Weighted clusters for the transverse-field Ising antiferromagnet on the triakis triangular lattice with centred triangles, J = (1, 1, 1, 1), h = 1.2

Spins 1/2 with Pauli matrices X, Y, Z sit on the infinite triakis triangular lattice with centred triangles. Its 2D cell has nine sites (A, B1, B2, C1 to C6), and A(1,0) is A shifted by (1,0) cells. Each cell's 27 bonds form four symmetry classes:
class 1, J₁ = 1: A–A(1,0), A–A(0,1), A–A(1,−1) (making a connected net)
class 2, J₂ = 1: A–B1, A–B1(−1,0), A–B1(0,−1), A–B2, A–B2(0,−1), A–B2(1,−1) (making a connected net)
class 3, J₃ = 1: A–C1, A–C1(1,−1), A–C2, A–C2(0,−1), A–C3, A–C3(0,−1), A–C4(−1,0), A–C4(0,−1), A–C5, A–C5(−1,0), A–C6, A–C6(1,0) (spokes, making a connected net)
class 4, J₄ = 1: B1–C2, B1–C4, B1–C5, B2–C1, B2–C3, B2–C6(0,1) (spokes, making three-arm stars)
H = Σ J ZᵢZⱼ − h Σ Xᵢ counts each bond once, with h = 1.2. Bound the ground-state energy per site, e.

Bounds are rounded outwards (lower ones down, upper ones up). Gaps and percentages come from the printed numbers.

Let z₁, z₂, z₃, z₄ be the means of ⟨ZZ⟩ over each class and x(A), x(B), x(C) those of ⟨X⟩ over each letter's sites. Then e = (1/3)z₁ + (2/3)z₂ + (4/3)z₃ + (2/3)z₄ − (2/15)x(A) − (4/15)x(B) − 0.8 x(C). A site's X term anticommutes with its half of its bonds, of norm 12 at an A site, 3 at a B site and 1.5 at a C site. Their squares add, so e ≥ −(1/9)√(1.2² + 12²) − (2/9)√(1.2² + 3²) − (2/3)√(1.2² + 1.5²) ≥ −3.3387.

Any state bounds e from above. These repeat a unit along the given cell vectors, perhaps with commuting or disjoint gates on top, so that interval arithmetic can evaluate them on the infinite lattice.
optimized unit | repeated by | e ≤
nine unentangled spins | (1,0) (0,1) | −1.5244
nine spins with 27 commuting gates exp(−iθSᶻSᶻ), one a bond, in local axes | (1,0) (0,1) | −1.5563
one 9-site cluster | (1,0) (0,1) | −1.5543
one 9-site cluster joined by one 4-site gate | (1,0) (0,1) | −1.5553

For Anderson's cluster bound, spread one cell's total couplings, 3 for z₁, 6 for z₂, 12 for z₃, 6 for z₄, −1.2 for x(A), −2.4 for x(B) and −7.2 for x(C), over the matching terms in a cluster, to make an operator W. Averaged over its symmetry copies, ⟨W⟩ = 9e in the ground state, so e ≥ λ/9 for its lowest eigenvalue λ. The weights can be tuned, and other terms added with weights that cancel over equivalent places, since neither changes that average. These are five of 38 clusters tried with tuned weights, each the best trade-off of bound and simplicity in its size range, except IV, picked as a weaker contrast:
I, B1 with five of its six neighbours: B1, A, A(1,0), A(0,1), C2, C5
II, B1 with its six neighbours and one further site: B1, C4, A(1,0), A(0,1), A, C2, C5, C1(1,0)
III, B1 with its six neighbours and three further sites: B1, A, A(1,0), A(0,1), C2, C4, C5, C3, C1(1,0), C6(1,0)
IV, A with ten of its 24 neighbours: A, C1, C2(0,−1), B2, B1(0,−1), A(0,−1), A(−1,1), A(0,1), A(1,−1), C3, C4(0,−1)
V, B1 with its six neighbours and six further sites: B1, A, A(1,0), A(0,1), C2, C4, C5, C3, C1(1,0), C6(1,0), B2, B2(1,0), B2(1,−1)

The table has certified lower bounds on e, with the number of free weights in brackets. The gap is from a row's best bound to the best trial state's energy, relative to that energy's magnitude, 1.5563.
cluster | sites | bonds by class | equal weights | tuned weights | added pair terms | added three-site terms | gap | seconds
I | 6 | 3+3+4+2 | −1.7226 | −1.6522 (4) | −1.6425 (10) | −1.6404 (35) | 5.4% | 0.3
II | 8 | 3+3+8+3 | −1.7081 | −1.6323 (9) | −1.6291 (27) | −1.6285 (115) | 4.6% | 4
III | 10 | 3+3+12+3 | −1.6835 | −1.6276 (2) | −1.6236 (4) | −1.6231 (11) | 4.3% | 1
IV | 11 | 6+6+8+4 | −1.7161 | −1.6334 (4) | −1.6283 (10) | −1.6256 (35) | 4.5% | 4
V | 13 | 3+9+12+6 | −1.6656 | −1.6203 (5) | −1.6177 (14) | not run | 3.9% | 23
On V, tuned weights close 41% of the gap from −1.6656 and added pair terms 2.4%.

Number the sites of III from 1 to 10. Each row's terms share its weight evenly.
for | terms | equal weight | mean in a ground state of that W | tuned weight
z₁ | 2–3, 2–4, 3–4 | 3 | −0.005 | 3
z₂ | 1–2, 1–3, 1–4 | 6 | −0.259 | 6
z₃ | 2–5, 2–7, 3–6, 3–7, 4–5, 4–6 | 6 | −0.149 | 11.1
z₃ | 2–8, 2–10, 3–9, 3–10, 4–8, 4–9 | 6 | −0.395 | 0.9
z₄ | 1–5, 1–6, 1–7 | 6 | −0.346 | 6
x(A) | 2, 3, 4 | −1.2 | 0.702 | −1.2
x(B) | 1 | −2.4 | 0.638 | −2.4
x(C) | 5, 6, 7 | −3.6 | 0.827 | −7
x(C) | 8, 9, 10 | −3.6 | 0.804 | −0.2
Equal weights let z₃ be −0.395 on 2–8 but −0.149 on the equivalent 2–5. Tuning gives these two terms the weights 0.15 and 1.9, and both means become −0.356 in a mixture of the tuned W's lowest states. With these rounded weights, interval Cholesky factorization proves W ≥ −14.6489, so e ≥ −1.6277. The table's −1.6276 comes from a separate certificate, with the weights tuned to seven decimals.

That optimum still tells apart operators that the lattice makes equivalent. Added terms equalize the set below, the best of up to four tried, using one of the two further free weights.
added terms | mean beforehand | weight
Y₂Y₅, Y₂Y₇, Y₃Y₆, Y₃Y₇, Y₄Y₅, Y₄Y₆ | 0.312 | 0.4
Y₂Y₈, Y₂Y₁₀, Y₃Y₉, Y₃Y₁₀, Y₄Y₈, Y₄Y₉ | 0.209 | −0.4
The nine earlier weights are now 3, 6, 11.6, 0.4, 6, −1.2, −2.4, −7.2, 0. With this rounding, W ≥ −14.6138, so e ≥ −1.6238, a gain of 0.0039. The table's −1.6236 comes from a separate certificate, with all four free weights tuned to seven decimals.

The best lower bound is the table's entry for V with added pair terms, whose certificate isn't printed. So −1.6177 ≤ e ≤ −1.5563, which is 0.0319 to 0.0933 below the unentangled state's −1.5244.
uncertified mean | optimum of cluster V | best trial state | difference × coefficient in e
z₁ | −0.0269 | 0.9052 | 0.3107
z₂ | −0.1060 | −0.3258 | −0.1465
z₃ | −0.3399 | −0.7140 | −0.4988
z₄ | −0.1880 | 0.1617 | 0.2331
x(A) | 0.6691 | 0.2818 | 0.0516
x(B) | 0.8530 | 0.9033 | −0.0134
x(C) | 0.8034 | 0.6478 | 0.1245
The last column adds up to 0.0612, which differs from cluster V's gap of 0.0614 owing to rounding.

Retuning cluster III, without added terms, at other values of h gives these bounds, beside some of its uncertified means:
h | e ≥ | x(A) | x(B) | x(C)
0.45 | −1.1500 | 0.26 | 0.93 | 0.30
0.7 | −1.2754 | 0.43 | 0.86 | 0.50
0.95 | −1.4375 | 0.63 | 0.82 | 0.70
1.45 | −1.8334 | 0.77 | 0.86 | 0.85
1.7 | −2.0488 | 0.81 | 0.88 | 0.88
2.2 | −2.4970 | 0.85 | 0.91 | 0.92
Used as a trial state at another h, the original ground state has energy e + (−(1/9)x(A) − (2/9)x(B) − (2/3)x(C))(h − 1.2), which can't be below that row's bound. Since e ≤ −1.5563, h = 2.2 gives (1/9)x(A) + (2/9)x(B) + (2/3)x(C) ≤ (−2.4970 + 1.5563)/(−1) ≤ 0.941 and h = 0.7 gives (1/9)x(A) + (2/9)x(B) + (2/3)x(C) ≥ (−1.2754 + 1.5563)/0.5 ≥ 0.561.